Order of two Bloch levels at Γ in a simple cubic lattice with space group P4̄3n

A particle in the infinite continuum has H = −∇² + V, with

V = 1.5 C₁ + 3 C₂ + 1.5 C₃
C₁ = cos 2x cos y − cos 2x cos z + cyclic
C₂ = cos 2x cos y cos z + cyclic
C₃ = sin 2x sin y sin z + cyclic

Lengths are in units of a/2π and energies of (2πħ/a)²/2m, for a cube of side a. Reciprocal vectors G = (h, j, l) have integer entries, and |G|² = h² + j² + l².

At Bloch vector k = (0, 0, 0), sector A is odd under (x, y, z) → (−y + π, −x + π, z + π), (−z + π, y + π, −x + π) and (x + π, −z + π, −y + π). Sector B is even under (−z + π, y + π, −x + π), (−y + π, −x + π, z + π) and (y + π, x + π, z + π). Bound their lowest levels, E_A and E_B, and Δ = E_B − E_A. “+ cyclic” adds the two images, under x → y → z → x, of all the terms before it in its sum.

Bounds are rounded outwards (lower ones down, upper ones up). Percentages and bounds on Δ come from the printed numbers.

Term by term V ≥ −(1.5×6 + 3×3 + 1.5×3) = −22.5, and subdividing the cell proves V ≥ v = −4.51.

Sector A has symmetrized waves of kinetic energy 1, 3, 3, …, of which 14 are needed.

function | kinetic energy t | mean square
f₁ = cos x + cos y + cos z | 1 | 3/2
f₂ = cos x cos y cos z | 3 | 1/8
f₃ = sin x sin y sin z | 3 | 1/8
f₄ = cos 2x cos y + cos 2x cos z + cyclic | 5 | 3/2
f₅ = cos 3x + cos 3y + cos 3z | 9 | 3/2
f₆ = cos 2x cos 2y cos z + cyclic | 9 | 3/8
f₇ = sin 2x sin 2y sin z + cyclic | 9 | 3/8
f₈ = cos 3x cos y − cos 3x cos z + cyclic | 10 | 3/2
f₉ = cos 3x cos y cos z + cyclic | 11 | 3/8
f₁₀ = sin 3x sin y sin z + cyclic | 11 | 3/8
f₁₁ = cos 3x cos 2y + cos 3x cos 2z + cyclic | 13 | 3/2
f₁₂ = cos 3x cos 2y cos z − cos 3x cos y cos 2z + cyclic | 14 | 3/4
f₁₃ = cos 3x cos 2y cos 2z + cyclic | 17 | 3/8
f₁₄ = sin 3x sin 2y sin 2z + cyclic | 17 | 3/8

C₁f₁ = (1/2) f₈
C₂f₁ = (3/2) f₂ + (1/2) f₄ + f₆ + (1/2) f₉
C₃f₁ = (3/2) f₃ + f₇ + (1/2) f₁₀
Vf₁ = 4.5 f₂ + 2.25 f₃ + 1.5 f₄ + 3 f₆ + 1.5 f₇ + 0.75 f₈ + 1.5 f₉ + 0.75 f₁₀
C₁f₂ = −(1/4) f₈ + (1/4) f₁₂
C₂f₂ = (1/8) f₁ + (1/8) f₄ + (1/8) f₅ + (1/8) f₆ + (1/8) f₁₁ + (1/8) f₁₃
C₃f₂ = (1/8) f₇ + (1/8) f₁₄
Vf₂ = 0.375 f₁ + 0.375 f₄ + 0.375 f₅ + 0.375 f₆ + 0.1875 f₇ − 0.375 f₈ + 0.375 f₁₁ + 0.375 f₁₂ + 0.375 f₁₃ + 0.1875 f₁₄

So f₁ has energy θ = 1, and squared couplings (after normalization) w₂ = 4.5²/12 = 1.6875, w₃ = 2.25²/12 = 0.421875, w₄ = 1.5² = 2.25, w₆ = 3²/4 = 2.25, w₇ = 1.5²/4 = 0.5625, w₈ = 0.75² = 0.5625, w₉ = 1.5²/4 = 0.5625 and w₁₀ = 0.75²/4 = 0.140625. Orthogonal to f₁ and f₂, H ≥ t + v ≥ 3 − 4.51 = −1.51. So E = −1.86 is a lower bound if the Schur complement of H − E on f₁ and f₂ is nonnegative. Each other function lowers that by at most the product of its couplings over t + v − E, which leaves 3/2 × [[a, b], [b, c]], with
a = 2.86 − 0.421875/0.35 − 2.25/2.35 − 2.8125/6.35 − 0.5625/7.35 − 0.703125/8.35 ≥ 0.093
c = 0.405 − 0.140625/2.35 − (189/1024)/6.35 − 0.140625/7.35 − 0.140625/10.35 − 0.0703125/11.35 − (45/1024)/14.35 ≥ 0.274
|b| = |0.375 − 0.5625/2.35 − 0.3515625/6.35 + 0.28125/7.35| ≤ 0.119
As a > 0 and ac ≥ b², E_A ≥ −1.86. From above, f₁ + u f₂ has energy (1 + 0.75 u + 0.25 u²)/(1 + (1/12) u²), and u = −1.7 gives E_A ≤ 0.37.

Sector B starts at t = 0, 2, 4, …, of which 18 are needed.

function | t | mean square
g₁ = 1 | 0 | 1
g₂ = cos(x + y) + cos(x − y) + cyclic | 2 | 3
g₃ = cos 2x + cos 2y + cos 2z | 4 | 3/2
g₄ = cos 2x cos y − cos 2x cos z + cyclic | 5 | 3/2
g₅ = cos 2x cos y cos z + cyclic | 6 | 3/8
g₆ = sin 2x sin y sin z + cyclic | 6 | 3/8
g₇ = cos(2x + 2y) + cos(2x − 2y) + cyclic | 8 | 3
g₈ = cos 3x cos y + cos 3x cos z + cyclic | 10 | 3/2
g₉ = cos 2x cos 2y cos 2z | 12 | 1/8
g₁₀ = cos 3x cos 2y − cos 3x cos 2z + cyclic | 13 | 3/2
g₁₁ = cos 3x cos 2y cos z + cos 3x cos y cos 2z + cyclic | 14 | 3/4
g₁₂ = cos 4x + cos 4y + cos 4z | 16 | 3/2
g₁₃ = cos 4x cos y − cos 4x cos z + cyclic | 17 | 3/2
g₁₄ = cos 4x cos y cos z + cyclic | 18 | 3/8
g₁₅ = cos(3x + 3y) + cos(3x − 3y) + cyclic | 18 | 3
g₁₆ = cos 4x cos 2y + cos 4x cos 2z + cyclic | 20 | 3/2
g₁₇ = cos 4x cos 2y cos z − cos 4x cos y cos 2z + cyclic | 21 | 3/4
g₁₈ = sin 4x sin 2y sin z − sin 4x sin y sin 2z + cyclic | 21 | 3/4

C₁g₁ = g₄
C₂g₁ = g₅
C₃g₁ = g₆
Vg₁ = 1.5 g₄ + 3 g₅ + 1.5 g₆
C₁g₄ = (3/2) g₁ − (3/4) g₂ + (1/2) g₃ + 2 g₅ − (1/2) g₇ − (1/2) g₈ − 3 g₉ + g₁₁ + (1/2) g₁₂ − g₁₄ − (1/4) g₁₅ + (1/4) g₁₆
C₂g₄ = (1/2) g₄ − (1/4) g₁₀ − (1/4) g₁₃ + (1/4) g₁₇
C₃g₄ = (1/4) g₁₈
Vg₄ = 2.25 g₁ − 1.125 g₂ + 0.75 g₃ + 1.5 g₄ + 3 g₅ − 0.75 g₇ − 0.75 g₈ − 4.5 g₉ − 0.75 g₁₀ + 1.5 g₁₁ + 0.75 g₁₂ − 0.75 g₁₃ − 1.5 g₁₄ − 0.375 g₁₅ + 0.375 g₁₆ + 0.75 g₁₇ + 0.375 g₁₈

Here θ = 0, and w₄ = 1.5²×(3/2) = 3.375, w₅ = 3²×(3/8) = 3.375 and w₆ = 1.5²×(3/8) = 0.84375. Keeping g₁ and g₄, with E = −2.87 below 2 − 4.51:
a = 2.87 − 4.21875/4.36 ≥ 1.902
c = 14.055 − 3.796875/0.36 − 0.84375/2.36 − 3.375/4.36 − 1.6875/6.36 − 0.84375/8.36 − 2.53125/10.36 − 0.84375/11.36 − 1.6875/12.36 − 0.84375/14.36 − 0.84375/15.36 − 1.265625/16.36 − 0.2109375/18.36 − (135/256)/19.36 ≥ 1.325
|b| = |2.25 − 3.375/4.36| ≤ 1.476
As a > 0 and ac ≥ b², E_B ≥ −2.87. From above, g₁ + u g₄ has energy (4.5 u + 9.75 u²)/(1 + 1.5 u²), and u = −0.21 gives E_B ≤ −0.48.

So far −3.24 ≤ Δ ≤ 1.38, which leaves the order open. Now let P project on a sector's n functions of least kinetic energy, listed above or not. Ritz's upper bound ignores the rest. Schur's lower bound keeps the couplings to them, but lowers V to −4.51 among them. Aronszajn's lowers W = V + 4.51 ≥ 0 to WP(PWP)⁻¹PW, and also bounds the second level, which Temple's inequality needs.

sector | n | Ritz (upper) | Schur | Aronszajn | Temple | (upper − best lower)/splitting | time
A | 1 | 1.00 | −2.49 | −1.86 | no bound | 411% | 5 ms
A | 3 | 0.24 | −1.30 | −0.82 | −17.99 | 152% | 5 ms
A | 7 | −0.10 | −0.43 | −0.38 | −1.26 | 40% | 5 ms
A | 16 | −0.271 | −0.287 | −0.286 | −0.389 | 2.2% | 6 ms
A | 39 | −0.28280 | −0.28297 | −0.28296 | −0.28532 | 0.023% | 9 ms
A | 87 | −0.28293875 | −0.28293923 | −0.28293923 | −0.28295160 | 6.9×10⁻⁵% | 21 ms
B | 1 | 0.00 | −2.52 | −2.52 | no bound | 362% | 5 ms
B | 3 | 0.00 | −2.48 | −1.72 | −41.87 | 247% | 5 ms
B | 7 | −0.934 | −1.004 | −0.995 | −1.267 | 8.8% | 5 ms
B | 18 | −0.9718 | −0.9811 | −0.9806 | −1.0366 | 1.3% | 6 ms
B | 40 | −0.97891 | −0.97913 | −0.97912 | −0.98176 | 0.030% | 9 ms
B | 91 | −0.97909389 | −0.97909425 | −0.97909426 | −0.97910268 | 5.2×10⁻⁵% | 22 ms

Hence −0.69615550 ≤ Δ ≤ −0.69615466, and B is lower. Among all the levels at this k (uncertified), E_A is band 4 and E_B is band 1.

First-order perturbation theory gives Δ = −1. Second order gives 1 − 2.109375/2 − 2.25/4 − 2.8125/8 − 0.5625/9 − 0.703125/10 ≈ −1.102 for A, which is provably too low, by about 118% of |Δ|. For B it gives 0 − 3.375/5 − 4.21875/6 ≈ −1.378, which is provably too low, by about 57% of |Δ|.

Against E_B ≈ −0.9791, at n = 7 the Ritz value, −0.9342, is 0.0449 too high and the Schur bound, −1.0038, is 0.0247 too low. The omitted part of the state has mean kinetic energy 15 and mean potential 1.1 (uncertified), where the bound assumes −4.51. Giving every omitted function the least of their kinetic energies, 10, makes the Schur bound −1.0720, which multiplies its error by 3.8. Using the floor −22.5 instead makes the Schur bound −12.7871, which multiplies its error by 478.